Periodic minorants for the fluxonium potential 0.25φ² + 10 cos φ − 5 cos 2φ

A Josephson junction shunted by an inductor, at half a flux quantum, has H = 4n² + V in units of its charging energy, with V = 0.25φ² + 10 cos φ − 5 cos 2φ. Here n = −i d/dφ, and φ runs over the whole line. Bound the two lowest levels, E₀ and E₁.

Bounds, including those on π² and E₁ − E₀, are rounded outwards (lower ones down, upper ones up). Gaps come from the printed numbers.

Replacing the cosines by −15 leaves an oscillator of frequency 2, so E₀ ≥ −14.00 and E₁ ≥ −12.00. To do better, take a whole number M, put z = cos(φ/M), and keep the first J of the positive terms in φ² = M²[2(1 − z) + (1/3)(1 − z)² + (4/45)(1 − z)³ + …], for |φ| ≤ πM. Neumann cuts at ±πM only lower the levels, so in each parity the lesser of the inner level and the least V outside is a lower bound. With M = 3, V > 7.05 outside, as π² > 9.8, and J = 1 gives V ≥ −160z⁶ + 240z⁴ + 40z³ − 90z² − 34.5z + 9.5 inside. The inner problem's lowest even and odd states ψ have the sign of a factor G, so μₜ = ∫zᵗGψ dφ are moments of a positive measure (Handy and Bessis). Write (H − E)Gh(z) = GR, with primes for d/dz. Then ∫GRψ dφ = 0 is their recursion.
For E₀, with G = 1 and μ₀ = 1:
  R = ((4/9)z² − 4/9)h″ + (4/9)zh′ + (−160z⁶ + 240z⁴ + 40z³ − 90z² − 34.5z + 9.5 − E)h
  −160μₜ₊₆ + 240μₜ₊₄ + 40μₜ₊₃ − 90μₜ₊₂ − 34.5μₜ₊₁ + [(1/18)(8t² + 171) − E]μₜ − (4/9)t(t − 1)μₜ₋₂ = 0
  μ₆ = (19 − 2E − 69μ₁ − 180μ₂ + 80μ₃ + 480μ₄)/320
  μ₇ = (179μ₁ − 18Eμ₁ − 621μ₂ − 1620μ₃ + 720μ₄ + 4320μ₅)/2880
  μ₈ = (481 − 54E − 1863μ₁ − 4454μ₂ − 36Eμ₂ + 918μ₃ + 9720μ₄ + 1440μ₅)/5760
At E = −8,
  h = z⁶ − z⁴ − z³ + 1.2z² − 0.15z + 0.065
  h′ = 6z⁵ − 4z³ − 3z² + 2.4z − 0.15
  h″ = 30z⁴ − 12z² − 6z + 2.4
  R = −160z¹² + 400z¹⁰ + 200z⁹ − 522z⁸ − 290.5z⁷ + 361.1z⁶ + 136.5z⁵ − (4583/45)z⁴ − 46.8z³ + (667/24)z² − 2.2675z + 17/240
R is positive for −1 < z < 1, with minimum 0.0025 at z ≈ 0.527. As h > 0 too, the local energy E + R/h exceeds E, and E₀ > −8 (Barta).
For E₁, with G = sin(φ/6) and μ₀ = 1:
  R = ((4/9)z² − 4/9)h″ + ((8/9)z + 4/9)h′ + (−160z⁶ + 240z⁴ + 40z³ − 90z² − 34.5z + 173/18 − E)h
  −160μₜ₊₆ + 240μₜ₊₄ + 40μₜ₊₃ − 90μₜ₊₂ − 34.5μₜ₊₁ + [(1/18)(8t² + 8t + 173) − E]μₜ + (4/9)tμₜ₋₁ − (4/9)t(t − 1)μₜ₋₂ = 0
  μ₆ = (173 − 18E − 621μ₁ − 1620μ₂ + 720μ₃ + 4320μ₄)/2880
  μ₇ = (8 + 189μ₁ − 18Eμ₁ − 621μ₂ − 1620μ₃ + 720μ₄ + 4320μ₅)/2880
  μ₈ = (487 − 54E − 1831μ₁ − 4418μ₂ − 36Eμ₂ + 918μ₃ + 9720μ₄ + 1440μ₅)/5760
At E = −7.5,
  h = z⁶ − z⁵ − 0.4z⁴ + 0.2z³ + 0.25z² − 0.02z + 0.018
  h′ = 6z⁵ − 5z⁴ − 1.6z³ + 0.6z² + 0.5z − 0.02
  h″ = 30z⁴ − 20z³ − 4.8z² + 1.2z + 0.5
  R = −160z¹² + 160z¹¹ + 304z¹⁰ − 232z⁹ − 266z⁸ + 90.7z⁷ + (77129/450)z⁶ − (241/9)z⁵ − (11663/225)z⁴ + (3937/600)z³ + (5773/900)z² − (11629/9000)z + 173/2250
R is positive for −1 < z < 1, with minimum 0.0049 at z ≈ 0.528. Also h > 0, so E₁ > −7.5.

The table has the best bounds found for other M and J too, each with an exactly checked h. Diagonalization guides the choice of M, E and the highest moment, and the times leave out the lower orders run first. The gap is from E₀'s lower bound to its best upper bound, which is given below, relative to E₁ − E₀ ≈ 0.00342.

M | J | highest moment in either parity | E₀ ≥ | E₁ ≥ | gap | seconds
3 | 1 | 24 | −5.83 | −5.83 | 71 | 0.6
3 | 2 | 32 | −5.626 | −5.623 | 11 | 1
4 | 1 | 40 | −5.73 | −5.72 | 42 | 2
4 | 3 | 48 | −5.5885 | −5.5851 | 0.50 | 3
5 | 4 | 56 | −5.586835 | −5.583419 | 0.013 | 9
6 | 8 | 64 | −5.58678986 | −5.58337394 | 2.9×10⁻⁴ | 15

For M = 4 and J = 3 the potential is (−28800z⁸ + 57600z⁶ − 32400z⁴ − 16z³ + 3708z² − 528z + 661)/45. Moments up to z⁸, z¹², z¹⁶, z²⁰, z²⁴, z³², z⁴⁰ and z⁴⁸ give E₀ ≥ −12.7, −9.4, −7.3, −6.10, −5.71, −5.5913, −5.5885 and −5.5885.

From above, a Gaussian of variance v, and φ times it, have the energies
  1/v + 0.25v + 10 exp(−0.5v) − 5 exp(−2v)
  3/v + 0.75v + 10(1 − v) exp(−0.5v) − 5(1 − 4v) exp(−2v)

oscillator states of each parity | v | E₀ ≤ | E₁ ≤
1 | 4 | 2.61 | −0.28
4 | 1.4 | −5.18 | −4.97
12 | 0.6 | −5.5867859 | −5.5833670
45 | 0.8 | −5.58678886 | −5.58337293

So the best bounds put the transition energy E₁ − E₀ in [0.00341492, 0.00341693].